Weighted clusters for the spin-1/2 ring-exchange model on a bond-depleted face-centred cubic lattice, J = (1, 1, 1), K = 1

Spins 1/2 sit on an infinite face-centred cubic lattice with 1/3 of its bonds removed. Its 3D cell has two sites (A1, A2), and A2(1,−1,0) is A2 shifted by (1,−1,0) cells. Each cell's eight bonds form three symmetry classes:
class 1, J₁ = 1: A1–A2, A1–A2(1,−1,0) (making chains)
class 2, J₂ = 1: A1–A1(0,1,0), A1–A1(0,1,1), A2–A2(0,1,0), A2–A2(0,1,1) (making sheets)
class 3, J₃ = 1: A1–A2(0,−1,0), A1–A2(1,0,1) (making chains)
H = Σ J Sᵢ·Sⱼ + K Σ R counts each bond once, with K = 1 and ħ = 1. Each cell has a term R on the rings A1–A1(0,1,0)–A1(0,2,1)–A1(0,1,1) and A2–A2(0,1,0)–A2(0,2,1)–A2(0,1,1). It is the cyclic permutation of the four spins plus its inverse. Bound the ground-state energy per site, e.

Bounds are rounded outwards (lower ones down, upper ones up). Gaps and percentages come from the printed numbers.

Let c₁, c₂, c₃ be the means of ⟨S·S⟩ over each class and r that of ⟨R⟩ over the rings. Then e = c₁ + 2c₂ + c₃ + r. One bond has S·S = −3/4, 1/4 at total spin 0, 1, with levels −0.75, 0.25. R lies between −2 and 2. Term by term, e ≥ −4 × 0.75 − 2 = −5.0000.

Any state bounds e from above. These repeat a unit along the given cell vectors, perhaps with commuting or disjoint gates on top, so that interval arithmetic can evaluate them on the infinite lattice.
optimized unit | repeated by | e ≤
eight unentangled spins | (1,0,0) (0,2,0) (0,0,2) | −0.75 + 10⁻⁶
one 16-site cluster | (1,0,2) (1,−1,−2) (0,2,0) | −0.9973
one 16-site cluster joined by four 4-site gates | (1,1,0) (1,−2,1) (0,2,2) | −1.0898

For Anderson's cluster bound, spread one cell's total couplings, 2 for c₁, 4 for c₂, 2 for c₃ and 2 for r, over the matching terms in a cluster, to make an operator W. Averaged over its symmetry copies, ⟨W⟩ = 2e in the ground state, so e ≥ λ/2 for its lowest eigenvalue λ. The weights can be tuned, and other terms added with weights that cancel over equivalent places, since neither changes that average. These are five of 46 clusters tried with tuned weights, each the best trade-off of bound and simplicity in its size range, except V, picked as a weaker contrast:
I, a triangle with four of its 16 neighbours: A1, A2, A2(0,−1,0), A1(0,−1,−1), A2(0,−1,−1), A2(0,−2,−1), A2(1,−1,0)
II, A1 with six of its eight neighbours and two further sites: A1, A1(0,−1,0), A1(0,1,1), A1(0,0,1), A1(0,1,0), A1(0,−1,−1), A1(0,0,−1), A2(0,−1,0), A2(1,0,1)
III, A1 with its eight neighbours and two further sites: A1, A1(0,−1,0), A1(0,1,1), A1(0,0,1), A1(0,1,0), A1(0,−1,−1), A1(0,0,−1), A2(0,−1,0), A2(1,0,1), A2, A2(1,−1,0)
IV, a class-2 square with eight of its 20 neighbours and one further site: A1, A1(0,1,0), A1(0,0,−1), A1(0,−1,−1), A1(0,−1,0), A1(0,1,1), A1(0,0,1), A2, A2(1,−1,0), A2(0,−1,0), A2(1,0,1), A2(0,1,0), A2(1,−2,−1)
V, a class-2 square with eight of its 20 neighbours and one further site: A1, A1(0,1,0), A1(0,0,−1), A1(0,−1,−1), A1(0,−1,0), A1(0,1,1), A1(0,0,1), A2, A2(1,−1,0), A2(1,0,0), A2(0,−1,−1), A2(0,0,−1), A2(1,−1,−1)

The table has certified lower bounds on e, with the number of free weights in brackets. The gap is from a row's best bound to the best trial state's energy, relative to 1.3398, that state's depth below the infinite-temperature energy 0.25.
cluster | sites | bonds by class | equal weights | tuned weights | added pair terms | added four-site terms | gap | seconds
I | 7 | 3+5+3 | −2.8801 | −2.7561 (8) | −2.7561 (9) | −2.7510 (10) | 124% | 0.1
II | 9 | 2+8+2 | −2.7802 | −2.3471 (4) | −2.3081 (8) | −2.3017 (13) | 90% | 0.3
III | 11 | 4+10+4 | −2.5556 | −2.0788 (7) | −2.0629 (13) | −2.0475 (30) | 71% | 1
IV | 13 | 6+12+4 | −2.5504 | −2.0779 (9) | −2.0584 (19) | not run | 72% | 4
V | 13 | 6+12+4 | −2.5524 | −2.2192 (9) | −2.1734 (22) | not run | 81% | 3
On III, tuned weights close 33% of the gap from −2.5556, added pair terms 1.1% and added four-site terms 1.1%. The 11 sites of III beat the 13 of V by 0.1259.

Number the sites of III from 1 to 11. Each row's terms share its weight evenly.
for | terms | equal weight | mean in a ground state of that W | tuned weight
c₁ | 1–10, 1–11 | 1 | −0.125 | 1.97
c₁ | 2–8, 3–9 | 1 | −0.284 | 0.03
c₂ | 1–2, 1–3 | 0.8 | −0.081 | 2.62
c₂ | 1–5, 1–6 | 0.8 | −0.081 | 2.62
c₂ | 2–4, 3–4 | 0.8 | −0.383 | −0.87
c₂ | 5–7, 6–7 | 0.8 | −0.383 | −0.87
c₂ | 8–10, 9–11 | 0.8 | −0.297 | 0.5
c₃ | 1–8, 1–9 | 1 | −0.125 | 1.97
c₃ | 5–10, 6–11 | 1 | −0.284 | 0.03
r | 2–1–3–4 | 1 | −1.657 | 1
r | 6–7–5–1 | 1 | −1.657 | 1
Equal weights let c₂ be −0.383 on 5–7 but −0.081 on the equivalent 1–2. Tuning gives these two terms the weights −0.44 and 1.3, and both means become −0.211 in a mixture of the tuned W's lowest states. For total Sᶻ = 1/2, 3/2, 5/2, 7/2, 9/2, W's lowest levels are −4.1588, −4.1588, −4.1588, −4.1406, −4.1406, and no other sector goes below the least of them. With these rounded weights, interval Cholesky factorization proves W ≥ −4.1589, so e ≥ −2.0795. The table's −2.0788 comes from a separate certificate, with the weights tuned to seven decimals.

That optimum still tells apart operators that the lattice makes equivalent. Added terms equalize the set below, the best of up to four tried, using two of the six further free weights.
added terms | mean beforehand | weight
S·S on 1–4 | 0.133 | 0.206
S·S on 1–7 | 0.133 | 0.206
S·S on 2–6, 3–5 | −0.118 | −0.412
The eleven earlier weights are now 1.872, 0.128, 2.474, 2.474, −0.732, −0.733, 0.517, 1.87, 0.13, 1, 1. With this rounding, W ≥ −4.1280, so e ≥ −2.0640, a gain of 0.0155. The table's −2.0629 comes from a separate certificate, with all 13 free weights tuned to seven decimals.

The best lower bound is the table's entry for III with added four-site terms, whose certificate isn't printed. So −2.0475 ≤ e ≤ −1.0898, which is 0.3398 to 1.2975 below the unentangled state's −0.75. Diagonalizing 20 sites with periods (1,0,2) (1,−1,−2) (0,3,2) gives an uncertified −1.6216.
uncertified mean | optimum of cluster III | best trial state | difference × coefficient in e
c₁ | −0.1049 | −0.1669 | −0.0620
c₂ | −0.1995 | −0.0822 | 0.2346
c₃ | −0.1049 | −0.0356 | 0.0693
r | −1.4387 | −0.7230 | 0.7157
The last column adds up to 0.9576, which differs from cluster III's gap of 0.9577 owing to rounding.

Retuning cluster IV, without added terms, at other values of K gives these bounds, beside its uncertified means:
K | e ≥ | c₁ | c₂ | c₃ | r
0.25 | −1.0367 | −0.13 | −0.24 | −0.13 | −1.20
0.5 | −1.3657 | −0.12 | −0.22 | −0.12 | −1.38
0.75 | −1.7174 | −0.11 | −0.21 | −0.11 | −1.43
1.25 | −2.4422 | −0.09 | −0.21 | −0.09 | −1.46
1.5 | −2.8097 | −0.09 | −0.21 | −0.09 | −1.48
2 | −3.5506 | −0.08 | −0.20 | −0.09 | −1.49
Used as a trial state at another K, the original ground state has energy e + (r)(K − 1), which can't be below that row's bound. Since e ≤ −1.0898, K = 0.25 gives r ≤ (−1.0367 + 1.0898)/(−0.75) ≤ −0.070.